Moment hierarchy for a compass-type model on the J₁–J₂–J₃ square lattice, K = (1, 1, 1)

Spins 1/2 with Pauli matrices σ = (X, Y, Z) sit on the infinite J₁–J₂–J₃ square lattice. Its 2D cell has one site (A), and A(1,0) is A shifted by (1,0) cells. Each cell's six bonds form three symmetry classes:
class 1, K₁ = 1: x-bond A–A(1,0); y-bond A–A(0,1) (first neighbours, making a connected net)
class 2, K₂ = 1: x-bond A–A(1,1); y-bond A–A(1,−1) (second neighbours, making separate nets)
class 3, K₃ = 1: x-bond A–A(2,0); y-bond A–A(0,2) (third neighbours, making separate nets)
H = Σ K σᵞᵢσᵞⱼ counts each bond once. Here γ is the bond's own axis. Bound the ground-state energy per site, e.

Bounds and proved ranges are rounded outwards (lower ends down, upper ends up). Gaps and percentages come from the printed numbers.

Let k₁, k₂, k₃ be the means of ⟨σᵞσᵞ⟩ over each class. Then e = 2k₁ + 2k₂ + 2k₃. A symmetry that permutes the bonds' axes permutes X, Y and Z with them, by a rotation that includes time reversal if the permutation is odd. A site's half of its bonds splits by axis into anticommuting sums, with norms (3, 3) at A. Their squares add, so e ≥ −√(3² + 3²) ≥ −4.2427.

Any state bounds e from above. These repeat a unit along the given cell vectors, perhaps with commuting or disjoint gates on top, so that interval arithmetic can evaluate them on the infinite lattice.
optimized unit | repeated by | e ≤
four unentangled spins | (2,−2) (1,1) | −2 + 10⁻⁶
four spins with 24 commuting gates exp(−iθSᶻSᶻ), one a bond, in local axes | (2,−2) (1,1) | −2.1696
one 16-site cluster | (4,0) (0,4) | −2.1081
one 12-site cluster joined by three 4-site gates | (4,0) (1,3) | −2.1405

The matrix ⟨P†Q⟩ over any list of operators is positive semidefinite in every state. A ground state averaged over symmetries keeps its energy, so entries can be equated under translations and 4 point operations, and many vanish or coincide by spin symmetries and time reversal. Optimizing over the remaining entries, or moments, is a semidefinite program, whose dual certificate is verified in interval arithmetic. The list is centred on A, with 1 included, and reach is the sum of an operator's sites' distances from the centre, in bonds. For example, with A, A(1,0), A(0,1), A(1,1) as sites 0 to 3, the matrix's real part includes
P \ Q | X₀ | X₁ | X₃ | iZ₀Y₂
X₀ | 1 | k₁ | k₂ | k₁
X₁ | k₁ | 1 | ⟨X₁X₃⟩ | 0
X₃ | k₂ | ⟨X₁X₃⟩ | 1 | 0
iZ₀Y₂ | k₁ | 0 | 0 | 1

rung | operators added (how many) | moments | e ≥ | relative gap to −2.1696 | uncertified k₁, k₂, k₃ | seconds
1 | X, Y, Z to reach 1 (39); H's own bond strings to reach 1 (12) | 30 | −3.0286 | 40% | −0.20, −0.70, −0.61 | <0.1
2 | X, Y, Z to reach 3 (255); H's own bond strings to reach 4 (178) | 752 | −2.9598 | 36% | −0.13, −0.68, −0.67 | 1
3 | other Pauli strings on bonds to reach 1 (96) | 1380 | −2.4100 | 11% | −0.18, −0.55, −0.47 | 2
4 | X, Y, Z to reach 5 (663); H's own bond strings to reach 6 (410); other Pauli strings on bonds to reach 2 (336) | 4702 | −2.3820 | 9.8% | −0.17, −0.55, −0.47 | 86

Starting from rung 3's −2.4100, each group of operators is either dropped or extended by one shell, and the extensions' gains were used to choose rung 4:
operators | e ≥ if dropped | next reach (how many) | moments | e ≥ if extended
X, Y, Z | −2.5713 | 4 (435) | 1554 | −2.3927
H's own bond strings | −2.4101 | 5 (314) | 2308 | −2.4100
other Pauli strings on bonds | −2.9598 | 2 (336) | 2648 | −2.4007
Dropping other Pauli strings on bonds costs most, 0.5498 or 229% of that rung's gap. Of the extensions that were run, that of X, Y, Z gains most, 0.0173 or 7.2% of that rung's gap.

Rung 4 raises the −4.2427 found by hand to −2.3820, with a separate certificate that isn't printed. So −2.3820 ≤ e ≤ −2.1696, which is 0.1696 to 0.3820 below the unentangled state's −2. Diagonalizing 14 sites with periods (3,−2) (1,4) gives an uncertified −1.8782, which the upper bound rules out for the infinite lattice. Minimizing and maximizing a mean under rung 3 and e ≤ −2.1696 bounds it too.
symmetry-averaged mean | rung 4, uncertified | best trial state | proved range
k₁ | −0.170 | −0.043 | −0.371 to 0.024
k₂ | −0.548 | −0.526 | −0.609 to −0.370
k₃ | −0.474 | −0.515 | −0.596 to −0.156

At other values of K₃, rung 3 and a state with commuting gates, its repeating unit and angles chosen afresh for each row, give these bounds, beside the rung's uncertified means:
K₃ | e ≥ | e ≤ | relative gap | k₁ | k₂ | k₃
0.25 | −2.0035 | −1.8946 | 5.7% | −0.50 | −0.57 | 0.24
0.5 | −2.0182 | −1.6752 | 20% | −0.32 | −0.57 | −0.24
0.75 | −2.1873 | −1.9156 | 14% | −0.23 | −0.56 | −0.41
1.25 | −2.6553 | −2.4301 | 9.3% | −0.15 | −0.54 | −0.51
1.5 | −2.9144 | −2.6949 | 8.1% | −0.13 | −0.54 | −0.53
2 | −3.4564 | −3.2328 | 6.9% | −0.10 | −0.52 | −0.55